Quantum energy of scalar vibrations on a three-dimensional net with coordination 4 at T = 1/10

The infinite net has sites A, B, C and D in each cell (r₁,r₂,r₃). The bonds are A–B, A–C, A–C(0,−1,0), A–D(0,0,−1), B–C, B–D(−1,0,0), B–D(−1,0,−1), C–D and their translates, where a bare letter means cell 0. Each site has one displacement u, with mass 1. Bonds have energy ½κ(u − u′)², with κ = 1 on every bond. With ħ and Boltzmann's constant 1, bound W, the excess of the quantum over the classical mean energy per mode.

Bounds are rounded outwards (lower ones down, upper ones up), and the gaps between them come from the printed numbers.

W is the mean of g = T(y coth y − 1), y = 5√x, over the eigenvalues x = ω² of D, the matrix of force constants. As a sum of 2Tx/(x + ν²) over Matsubara frequencies ν, g(x) has derivatives of alternating sign. The largest absolute row sum of D is 8, so x ≤ 8.

Summing the squares in a row of Dᵏ gives the diagonal of D²ᵏ.
At A and C, D²: 4² + 4×1² = 20; D⁴: 20² + 2×8² + 2×7² + 10×1² = 636; D⁶: 110² + 2×55² + 2×43² + 3×12² + 6×11² + 10² + 2² + 24×1² = 23134; D⁸: 636² + 365² + 364² + 261² + 260² + 107² + 2×106² + 2×91² + 4×90² + 74² + 30² + 3×16² + 10×15² + 9×14² + 2×13² + 10×2² + 39×1² = 900396.
At B, D²: 4² + 4×1² = 20; D⁴: 20² + 2×8² + 2×7² + 10×1² = 636; D⁶: 110² + 2×55² + 2×43² + 4×12² + 6×11² + 4×2² + 20×1² = 23186; D⁸: 636² + 2×365² + 2×261² + 2×107² + 2×106² + 2×92² + 2×91² + 2×90² + 4×30² + 2×16² + 10×15² + 8×14² + 2×3² + 8×2² + 36×1² = 910264.
At D, D²: 4² + 4×1² = 20; D⁴: 20² + 4×8² + 12×1² = 668; D⁶: 112² + 4×55² + 2×12² + 8×11² + 2×10² + 2×2² + 20×1² = 26128; D⁸: 668² + 4×365² + 2×106² + 2×92² + 4×91² + 2×90² + 2×74² + 2×30² + 2×16² + 16×15² + 2×14² + 2×3² + 10×2² + 38×1² = 1085200.

For k = 0, 1, …, the moments mₖ = ⟨xᵏ⟩ begin 1, 4, 20, 221/2, 644, 3879, 47791/2, 149643. The means of (8 − x)xᵏ begin 4, 12, 99/2, 240, 1273, 14273/2.

A Gauss, Radau or Lobatto rule replaces the spectrum by a few weighted nodes with the same moments up to order K, fixing none, one or both ends of x's range as nodes. The others are the roots of a polynomial that is orthogonal under the weight which vanishes at those ends. The rule integrates a Hermite interpolant of g, whose remainder has one sign, so rules with a node at 0 give lower bounds and the others upper bounds.
K = 1: Lobatto gives (1/2) g(0) + (1/2) g(8), so W ≥ 0.657.
   Gauss gives g(4), so W ≤ 0.901.
K = 2: Radau gives (1/5) g(0) + (4/5) g(5), so W ≥ 0.814.
   Radau gives (4/5) g(3) + (1/5) g(8) ≈ 0.613 + 0.263, so W ≤ 0.876.
K = 3: Lobatto gives (3/22) g(0) + (256/341) g(33/8) + (7/62) g(8) ≈ 0 + 0.687 + 0.148, so W ≥ 0.835.
   Gauss, from the roots of 8x² − 61x + 84, gives 0.4533 g((61 − √1033)/16) + 0.5467 g((61 + √1033)/16) ≈ 0.259 + 0.605, so W ≤ 0.864.
K = 4: Radau, from the roots of 56x² − 488x + 893, gives (61/893) g(0) + 0.4829 g(2.614) + 0.4488 g(6.100) ≈ 0 + 0.342 + 0.509, so W ≥ 0.851.
   Radau, from the roots of 72x² − 488x + 573, gives 0.3720 g(1.511) + 0.5802 g(5.267) + (61/1277) g(8) ≈ 0.191 + 0.608 + 0.063, so W ≤ 0.862.
K = 5: Lobatto, from the roots of 573x² − 4528x + 7218, gives 0.05021 g(0) + 0.4214 g(2.215) + 0.50186 g(5.6874) + 0.02655 g(8) ≈ 0 + 0.2714 + 0.5482 + 0.0349, so W ≥ 0.8545.
   Gauss, from the roots of 366x³ − 4120x² + 12932x − 9771, gives 0.248208 g(1.1085) + 0.410735 g(3.78454) + 0.341057 g(6.3638) ≈ 0.10585 + 0.35845 + 0.39608, so W ≤ 0.8604.
K = 6: Radau, from the roots of 9771x³ − 121728x² + 447526x − 448025, gives 0.02854 g(0) + 0.3068 g(1.627) + 0.37840 g(4.3429) + 0.2863 g(6.488) ≈ 0 + 0.1650 + 0.3564 + 0.3360, so W ≥ 0.8574.
   Radau, from the roots of 17397x³ − 180744x² + 512410x − 344343, gives 0.2084 g(0.9771) + 0.3782 g(3.331) + 0.40175 g(6.0811) + 0.01168 g(8) ≈ 0.0822 + 0.3073 + 0.4552 + 0.0154, so W ≤ 0.8601.

Gaps are relative to the last row's midpoint, W ≈ 0.859, and some odd K are skipped.
K | W ≥ | W ≤ | gap/W
6 | 0.8574 | 0.8601 | 0.31%
7 | 0.8581 | 0.8597 | 0.19%
8 | 0.85880 | 0.85956 | 0.088%
10 | 0.85910 | 0.85939 | 0.034%
12 | 0.859228 | 0.859325 | 0.011%
14 | 0.859265 | 0.859302 | 0.0043%
16 | 0.859279 | 0.859294 | 0.0017%
These rules and 16 exact moments took 0.2 s. The Wigner–Kirkwood series begins 10/3 − 250/9 + 138125/378 − 143750/27 ≈ −4983, with growing terms. At K = 8, knowing only x ≤ 16 gives W ≤ 0.85961, and having no ceiling W ≤ 0.85966, which multiply the gap by 1.1 and 1.1.

Taking diagonal elements on B alone, with moments 1, 4, 20, 110, 636, 3796, …, bounds its kinetic energy per coordinate: 0.4793251 ≤ ⟨p²/2m⟩ ≤ 0.4793322, where classically it is 1/20.